Free energy of the ternary alloy on the bilayer square lattice

The infinite bilayer square lattice has sites A and B in each cell (x,y). The bonds are A–A(1,0), A–A(0,1), A–B, B–B(1,0), B–B(0,1) and their translates, where a bare letter means cell 0. Each site holds an atom a, b or c, at equal chemical potentials. aᵢ is 1 if site i holds a, [ab]ᵢⱼ is 1 if the two sites hold one a and one b, both are otherwise 0, and so on. The Boltzmann weight has a factor (1/8)^([ab]ᵢⱼ) · (1/3)^([ac]ᵢⱼ) · (2/3)^([bc]ᵢⱼ) for each bond. Z sums these weights on a box of N sites with free boundaries. Bound p = lim (ln Z)/N, which is −βf per site.

Bounds are rounded outwards (lower ones down, upper ones up). Gaps and percentages come from the printed numbers.

Give the states a, b, c independent probabilities (1/629, 234/629, 394/629) on every site. By Gibbs–Bogoliubov, p is at least any state's entropy plus its mean log weight, here 0.67111 + 0.00296 ln(1/8) + 0.00498 ln(1/3) + 1.16515 ln(2/3), so p ≥ 0.1870.

Order the sites by y, then x, then letter, and write the weight as a product of one factor W per site, which depends on that site and on a few earlier ones, its shield. Summing over the last site turns its W into a number R(shield), and so on backwards, so each site multiplies Z by between min R and max R. Moving a positive factor from some sites in one W to their translates in another leaves p unchanged, and can make R more even. Each site is numbered 0, and its shield 1, 2, … is the first k of its list, but always includes those before the semicolon, with which it interacts.
A: A(−1,0), A(0,−1); B(−1,0), A(1,−1), B(0,−1), B(1,−1), A(2,−1)
B: A, B(−1,0), B(0,−1); B(1,−1), B(2,−1), A(1,−1), A(−1,0)

With nothing moved, only the sites that interact with site 0 matter.
A: W = (1/8)^([ab]₀₁ + [ab]₀₂) · (1/3)^([ac]₀₁ + [ac]₀₂) · (2/3)^([bc]₀₁ + [bc]₀₂), so R(aa) = 1 + 1/64 + 1/9 = 649/576, R(ab) = R(ba) = 2×1/8 + 2/9 = 17/36, R(ac) = R(ca) = 2×1/3 + 1/12 = 3/4, R(bb) = 1/64 + 1 + 4/9 = 841/576, R(bc) = R(cb) = 1/24 + 2×2/3 = 11/8, R(cc) = 1/9 + 4/9 + 1 = 14/9.
B: W = (1/8)^([ab]₀₁ + [ab]₀₂ + [ab]₀₃) · (1/3)^([ac]₀₁ + [ac]₀₂ + [ac]₀₃) · (2/3)^([bc]₀₁ + [bc]₀₂ + [bc]₀₃). The 27 sums run from R(aab) = 0.1250 + 0.0156 + 0.0741 = 0.2147 to R(ccc) = 0.037 + 0.296 + 1 = 1.333.
Hence, rounding outwards, 17/36 × 0.2146 ≤ e^(2p) ≤ 14/9 × 1.334, and −1.145 ≤ p ≤ 0.366.

At k = 2, move factors from 1 of A to 0 of A; 2 of A to 0 of A; 1 of B to 0 of A; 2 of B to 0 of B and 3 of B to 0 of B.
A: W = (1/8)^([ab]₀₁ + [ab]₀₂) · (1/3)^([ac]₀₁ + [ac]₀₂ + 2a₀ − a₁ − a₂) · (2/3)^([bc]₀₁ + [bc]₀₂) · (2/5)^a₀, so R(aa) = 0.400 + 0.141 + 1 = 1.541, R(ab) = R(ba) = 0.0167 + 0.3750 + 0.6667 ≈ 1.058, R(ac) = R(ca) = 0.044 + 0.250 + 1 = 1.294, R(bb) = 0.001 + 1 + 0.444 = 1.445, R(bc) = R(cb) = 0.0019 + 2×0.6667 ≈ 1.335, R(cc) = 0.005 + 0.444 + 1 = 1.449.
B: W = (1/8)^([ab]₀₁ + [ab]₀₂ + [ab]₀₃) · (1/3)^([ac]₀₁ + [ac]₀₂ + [ac]₀₃) · (2/3)^([bc]₀₁ + [bc]₀₂ + [bc]₀₃) · (5/2)^(−2a₀ + a₁ + a₂ + a₃). The 27 sums run from R(aab) = 0.12500 + 0.09766 + 0.46296 ≈ 0.6856 to R(aaa) = 2.5000 + 0.0305 + 0.5787 ≈ 3.109.
Hence, rounding outwards, 1.058 × 0.6856 ≤ e^(2p) ≤ 1.541 × 3.110, and −0.161 ≤ p ≤ 0.784.

Next, arbitrary moved factors are optimized for each side separately, the lower one by a local search. The upper bound is then the Markov entropy decomposition, which replaces the entropy per site by that of a site given its shield. Gaps are relative to Δ = p + 0.8922, the gain over uniformly random states, which is 1.13 at the midpoint of the best bounds.
k | shield states | p ≥ | p ≤ | gap/Δ | time
2 | 36 | 0.201 | 0.320 | 11% | 0.2 s
3 | 54 | 0.202 | 0.285 | 7.3% | 0.3 s
4 | 162 | 0.215 | 0.274 | 5.2% | 0.4 s
5 | 486 | 0.227 | 0.256 | 2.6% | 0.6 s
6 | 1,458 | 0.234 | 0.250 | 1.4% | 2 s
7 | 4,374 | 0.235 | 0.248 | 1.2% | 9 s

Adding B(0,−1) for A and B(2,−1) for B at k = 5 divides the gap by 2.0, while adding A(2,−1) for A and A(−1,0) for B at k = 7 removes 19% of it. The Bethe approximation, 0.2382, is not excluded by the bounds. At k = 5, the upper bound is 0.366 with nothing moved, 0.320 with one-site factors and 0.256 with pairs, as with all factors.

The local distribution that attains the k = 7 upper bound has, uncertified, ⟨[ab]ᵢⱼ⟩ = 0.0004, ⟨[ac]ᵢⱼ⟩ = 0.002 and ⟨[bc]ᵢⱼ⟩ = 0.359, against 0.001, 0.002 and 0.466 in the product state. With the weight (2/3)^([bc]ᵢⱼ) changed to w^([bc]ᵢⱼ), the bounds on p are these.
w | product state ≥ | k = 5 ≥ | k = 5 ≤
1/3 | 0.008 | 0.0089 | 0.0134
1/2 | 0.038 | 0.044 | 0.079
3/5 | 0.100 | 0.128 | 0.175
2/3 | 0.187 | 0.227 | 0.256
3/4 | 0.333 | 0.3561 | 0.3657
4/5 | 0.414 | 0.4281 | 0.4329
7/8 | 0.526 | 0.5315 | 0.5328